Slowest relaxation of a stirred mixture of 3 species

N particles react by
2A ⇌ A + B, k = 1 forward, 3 back
2A ⇌ 2C, k = 2 forward, 18 back
A + B ⇌ 2B, k = 2 forward, 6 back
A + B ⇌ B + C, k = 2 forward, 6 back
A + B ⇌ 2C, k = 2 forward, 6 back
at rates k·nn′/N, or k·n(n − 1)/N for like reactants. Bound the master equation's least nonzero decay rate Δ, over all compositions, as N → ∞.

All bounds are rounded outwards (lower ones down, upper ones up). The percentage width comes from the printed bounds.

Write dp/dt = −Hp/N. Detailed balance holds at A:B:C = 3:1:1, so H is similar to a sum of positive terms hᵢⱼ, one for each pair of particles. Two particles: H = [[6,−3,0,0,−36], [−2,9,−12,−6,−12], [0,−2,12,0,0], [0,−2,0,6,0], [−4,−2,0,0,48]] on AA,AB,BB,BC,CC; and H = 0 on any other pair. So a pair term has norm at most 51.594.

Upper bounds. The fractions obey a′ = −5a² − 3ab + 6b² + 6bc + 42c², b′ = a² − 3ab − 6b² + 6c², c′ = 4a² + 6ab − 6bc − 48c². Near an equilibrium, linear observables are eigenfunctions up to an error of order 1/√N, so each nonzero eigenvalue x of the linearized dynamics is at least Δ. Its matrix is minus the Jacobian. For example, by composition A:B:C,
3:1:1 has [[33,−9,−90], [−3,21,−12], [−30,−12,102]]/5, x(5x² − 156x + 666) = 0, so Δ ≤ (78 − 9√34)/5 ≤ 5.1043.

Lower bounds. H² sums products of pair terms that coincide (≥ 0), share one particle (T) or are disjoint (R ≥ 0). If T + tR ≥ κH for n particles and some fixed t, averaging over the n-subsets of N particles gives T + tR(n − 3)/(N − 3) ≥ κH(N − 2)/(n − 2). For large N the left side is at most H², so Δ ≥ κ/(n − 2). For n = 3, κ is the least generalized eigenvalue away from the zero mode. On the class of connected states on which H acts:
AAA,AAB,AAC,ABB,ABC,ACC,BBB,BBC,BCC,CCC: H = [[18,−6,0,0,0,−36,0,0,0,0], [−6,24,0,−18,−6,−12,0,0,−36,0], [0,0,6,0,−3,0,0,0,0,−108], [0,−6,0,30,0,0,−36,−12,−12,0], [0,−4,−2,0,15,0,0,−12,−12,−36], [−12,−4,0,0,0,48,0,0,0,0], [0,0,0,−4,0,0,36,0,0,0], [0,0,0,−4,−2,0,0,24,0,0], [0,−4,0,−4,−2,0,0,0,60,0], [0,0,−4,0,−2,0,0,0,0,144]], T = [[234,−162,0,72,18,−396,0,0,216,0], [−162,456,12,−630,−72,−36,540,252,−828,216], [0,12,288,0,126,0,0,0,0,−10368], [24,−210,0,786,72,48,−1620,−468,−252,0], [12,−48,84,144,180,24,0,−216,−576,−3672], [−132,−12,0,48,12,312,0,0,144,0], [0,20,0,−180,0,0,936,24,24,0], [0,28,0,−156,−36,0,72,384,24,0], [24,−92,0,−84,−96,48,72,24,1248,0], [0,8,−384,0,−204,0,0,0,0,13824]], κ = −4.938
That proves nothing.

Lower bounds on Δ as n grows. Knabe's version uses only the n-particle gap ε and the pair term's norm, and the other columns are κ/(n − 2):
n | largest matrix | gap ε of H ≥ | Knabe (ε − 51.594)/(n − 2) | t = 0 | t = 1 | t = 100 | seconds
3 | 10 | 2.466 | none | fails (≈ −4.9) | fails (≈ −4.9) | fails (≈ −4.9) | 0.01
4 | 15 | 5.838 | none | fails (≈ −2.3) | fails (≈ −0.60) | 4.31 | 0.02
5 | 21 | 10.19 | none | fails (≈ −0.89) | 1.22 | 5.076 | 0.02
7 | 36 | 22.03 | none | 0.468 | 3.23 | 5.093 | 0.03
10 | 66 | 45.23 | none | 1.18 | 4.80 | 5.0986 | 0.04
15 | 136 | 70.77 | 1.47 | 1.60 | 4.93 | 5.1010 | 0.1
25 | 351 | 121.8 | 3.05 | 1.86 | 5.007 | 5.1024 | 0.7

So 5.1024 ≤ Δ ≤ 5.1043, a width of 0.037% of the upper bound. A worst state (uncertified) at n = 25, t = 100 has mean composition 58:23:19%, against 60:20:20% for the best equilibrium above.